Fermions at fillings 3/8, 1/2 and 2/3 of the lowest Landau level, with V₁ = 1, V₃ = 0.3 and V₇ = 0.1

Spin-polarized fermions on the infinite plane are confined to the lowest Landau level, with ν particles per flux quantum. A pair with relative angular momentum m costs Vₘ, with V₁ = 1, V₃ = 0.3 and V₇ = 0.1, and all others zero. We bound e, the least energy per particle, in this projected model.

Bounds are rounded outwards: lower ones down, and upper ones (the trial states' energies) up. Gaps and percentages come from the printed numbers.

The guiding centres Rⱼ have a structure factor s = ⟨|Σⱼ exp(ik·Rⱼ)|²⟩/N ≥ 0, averaged over angles and without the mean density's peak. Write x = k² and [f] = ∫s f exp(−x/2) dx. A particle has on average aₘ = 2ν − 2(−1)ᵐ + [Lₘ] ≥ 0 partners of relative angular momentum m, with Laguerre's Lₘ(x). The statistics make aₘ = 0 for even m. Pairs of holes can't be negative in number either, so aₘ ≥ 8 − 4/ν for odd m. With U = L₁ + 0.3L₃ + 0.1L₇ = 7/5 − (13/5)x + (3/2)x² − (19/30)x³ + (7/48)x⁴ − (7/400)x⁵ + (7/7200)x⁶ − (1/50400)x⁷, e = ½ΣVₘaₘ = 1.4ν + 1.4 + [U]/2. Since s ≥ 0, any W ≤ U has [W] ≤ [U]. A certificate is a W whose moment the constraints bound from below. Interval arithmetic proves each inequality for all x > 0.

Those are the pair constraints. For three-fermion operators O, ⟨O†O + OO†⟩ ≥ 0 gives matrix conditions on the same unknowns. T2 is for a pair with odd m and a hole with angular momentum j about it, up to some m + j. Its diagonal is aₘ/4 + [ψ] ≥ 1, where ψ = 2(i!/(i + l)!) xˡ Lᵢ⁽ˡ⁾(x)² exp(−x/2), i = min(m, j) and l = |m − j|. T1 is for three particles, up to some total angular momentum, and starts with 3a₁ + a₃ ≥ 16 − 16/(3ν).

ν = 3/8. Take W = U.

So [W] = −199/60 + 0.1a₁ + 0.1a₇ + 0.3(3a₁ + a₃ − 16/9), and e ≥ 1.925 − 199/120 = 4/15.

ν = 1/2.
W = −0.05L₀ + 0.99L₁ − 0.03L₂ + 0.33L₃ − 0.01L₄ + 0.01L₆ + 0.11L₇ = 1.35 − 2.71x + 3.36x²/2 − 4.34x³/6 + 3.99x⁴/24 − 2.37x⁵/120 + 0.78x⁶/720 − 0.11x⁷/5040 ≤ U

x | 0.5 | 1 | 2 | 2.8 | 4.5 | 7 | 10 | 15
U | 0.404 | −0.204 | −1.034 | −1.629 | −2.797 | −6.469 | −25.79 | −59.70
W | 0.334 | −0.256 | −1.042 | −1.633 | −2.830 | −6.696 | −28.50 | −73.03

So [W] = −2.61 + 0.11a₇ + 0.33(3a₁ + a₃ − 16/3), and e ≥ 2.1 − 1.305 = 0.795.

ν = 2/3. Use T2 for m = 1 and j = 2, with ψ = x(2 − x)² exp(−x/2). The optimum with pair constraints alone violates it, with a₁/4 + [ψ] = 0.976.
W = −1.1L₀ + 0.565L₁ − 0.57L₂ − 0.1L₄ + 0.01L₆ + 0.11L₇ + 0.54ψ = −1.085 + 0.145x + 1.29x²/2 − 3.65x³/6 + 3.9x⁴/24 − 2.37x⁵/120 + 0.78x⁶/720 − 0.11x⁷/5040 + 0.54ψ ≤ U

x | 0.5 | 1 | 2.1 | 3.6 | 7 | 9.6 | 15
U | 0.404 | −0.204 | −1.109 | −2.195 | −6.469 | −22.01 | −59.70
W | −0.445 | −0.432 | −1.123 | −2.225 | −6.567 | −22.19 | −66.48

So [W] = −541/300 + 0.43(a₁ − 2) + 0.11(a₇ − 2) + 0.54(a₁/4 + [ψ] − 1), and e ≥ 7/3 − 541/600 = 859/600.

Upper bounds come from Hartree–Fock states. Uniform occupation gives 2νΣVₘ, and each density wave adds its direct energy less its exchange. Laughlin's 1/p state has aₘ = 0 for m < p, so its energy is at most the largest that the constraints then allow. Each crystal starts as named and is iterated towards self-consistency, which changes its pattern where marked. Three crystals that converged poorly are left out.

State | ν = 3/8 | ν = 1/2 | ν = 2/3
uniform occupation | 1.050 | 1.400 | 1.867
stripes | 0.654 (period 4) | 1.071 (period 3.9) | 1.663 (period 4)
triangular Wigner crystal | 0.568 | 1.049 | 1.614 (of holes)
triangular crystal of 2-particle bubbles | 0.742 | 1.098 | 1.729 (of holes)
domains of Laughlin's 1/3 and 2/3 | 0.847 | 1.335 | 1.702
triangular crystal of 3-particle bubbles | – | 1.192 | –
triangular crystal of 4-particle bubbles | – | 1.083 (relaxed to another pattern) | 1.674 (of holes, relaxed to another pattern)

Optimized lower bounds follow, first from the pair constraints up to a given m, and last with one group of them left out.

Constraints | ν = 3/8 | ν = 1/2 | ν = 2/3 | Time
m ≤ 7 | 0.158 | 0.646 | 1.399 | 0.04 s
m ≤ 11 | 0.200 | 0.691 | 1.422 | 0.05 s
m ≤ 15 | 0.215 | 0.692 | 1.438 | 0.09 s
m ≤ 19 | 0.217 | 0.693 | 1.439 | 0.1 s
pairs and T1 to 15 | 0.266 | 0.861 | 1.439 | 0.3 s
pairs and T2 to 4 | 0.217 | 0.700 | 1.445 | 0.1 s
pairs and T2 to 10 | 0.366 | 0.851 | 1.512 | 0.4 s
pairs and T1 to 15 and T2 to 16 | 0.400 | 0.886 | 1.525 | 1.6 s
m ≤ 19 without aₘ ≥ 0 | 0.153 | 0.682 | 1.439 | –
m ≤ 19 without hole pairs | – | – | 1.388 | –

With gaps relative to the best trial energy:
At ν = 3/8, 0.400 ≤ e ≤ 0.568 (30%); T1 and T2 close 52% of the gap that pairs leave.
At ν = 1/2, 0.886 ≤ e ≤ 1.049 (16%); T1 and T2 close 54% of the gap that pairs leave.
At ν = 2/3, 1.525 ≤ e ≤ 1.614 (5.5%); T1 and T2 close 49% of the gap that pairs leave.

The first amplitudes at the relaxations' optima are uncertified, and 0 means under 0.0005.

m | 1 | 3 | 5 | 7
ν = 3/8: aₘ with pair constraints | 0 | 1.45 | 4.60 | 0
with T1 and T2 | 0.05 | 2.30 | 2.37 | 0.60
in the best trial state | 0.46 | 1.80 | 2.13 | 1.34
ν = 1/2: aₘ with pair constraints | 0.55 | 2.79 | 4.17 | 0
with T1 and T2 | 0.75 | 3.09 | 2.26 | 0.98
in the best trial state | 1.17 | 2.57 | 1.99 | 1.50
ν = 2/3: aₘ with pair constraints | 2.00 | 2.26 | 4.46 | 2.00
with T1 and T2 | 2.00 | 2.76 | 3.35 | 2.22
in the best trial state | 2.14 | 2.70 | 3.04 | 2.76